40 electrons in a three-dimensional parabolic dot

N = 40 electrons have H = Σ½(pᵢ² + rᵢ²) + ΣV(rᵢⱼ) on ℝ³, in oscillator units, with V = 1/r for each of 780 pair distances r. This is Hooke's atom with ω = 1 in atomic units. E is the ground-state energy.

Bounds are rounded outwards (lower ones down, upper ones up). Gaps come from the printed numbers.

Filling shells gives 2 × 1.5 + 6 × 2.5 + 12 × 3.5 + 20 × 4.5 = 150 for V = 0, of which 148.5 is internal. Keeping fractions x of the internal kinetic energy and y of the trap leaves 148.5√(xy).

Tangent: convexity in r² gives 1/r ≥ 3/(2 × 3.8) − r²/(2 × 3.8³). Over 780 pairs that uses 40 × 1/3.8³ = 0.72897 of the trap, so E ≥ 1.5 + 148.5√0.27103 + 1170/3.8, at least 386.70.

Pairs: give them 0.2 of the kinetic energy and 0.79 of the trap, as 0.4p²/40 + 0.79r²/80 + 1/r each. Its levels are certified to be at least 0.4228 if even and 0.4243 if odd, and the Young diagram [2²⁰] allows the most even pairs, (780 − 360)/2 = 210. So E ≥ 1.5 + 148.5√(0.8 × 0.21) + 210 × 0.4228 + 570 × 0.4243 ≥ 393.00. Giving them everything, as Hall and Post do, yields 383.02.

Onsager: centre a countercharge 40 on the centre of mass, ρ = 0, filling a ball of radius 3.75. Its potential is at least 60(1 − ρ²/42.1875)/3.75, and its self-energy is 960/3.75. Spreading each electron in a ball of radius 3.75/∛40 costs at most 0.9∛40/3.75. As field energy is positive, ΣV + 0.75852 × ½Σρᵢ² ≥ 1 × (384.000 − 32.832) up to rounding, so E ≥ 1.5 + 148.5√0.24148 + 351.168, at least 425.64.

From above, take the closed-shell determinant at internal frequency Ω. By relative quanta q, with 1/r in units of √(Ω/2π):
q | pairs | ⟨1/r⟩ | product
0 | 55 | 2 | 110.000
1 | 1035/4 | 4/3 | 345.000
2 | 375/4 | 7/6 | 109.375
3 | 465/2 | 1 | 232.500
4 | 105/2 | 11/12 | 48.125
5 | 315/4 | 5/6 | 65.625
6 | 35/4 | 25/32 | 6.836
The sum is 917.461, so the energy is 1.5 + 74.25(Ω + 1/Ω) + 366.014√Ω, and Ω = 0.47 gives E ≤ 445.31.

Relative to the shift 445.31 − 150, the gaps are 20% for the tangent, 18% for pairs and 6.7% for Onsager, so 425.64 ≤ E ≤ 445.31.

For other N:
N | free | tangent point | tangent bound | radius | Onsager | Ω | upper
20 | 60 | 3.15 | 127.08 | 3.1 | 135.40 | 0.55 | 143.86
39 | 145.5 | 3.8 | 371.44 | 3.7 | 408.37 | 0.47 | 427.49
41 | 155.5 | 3.85 | 402.69 | 3.75 | 443.65 | 0.46 | 464.01
80 | 380 | 4.65 | 1191.94 | 4.55 | 1346.18 | 0.39 | 1392.11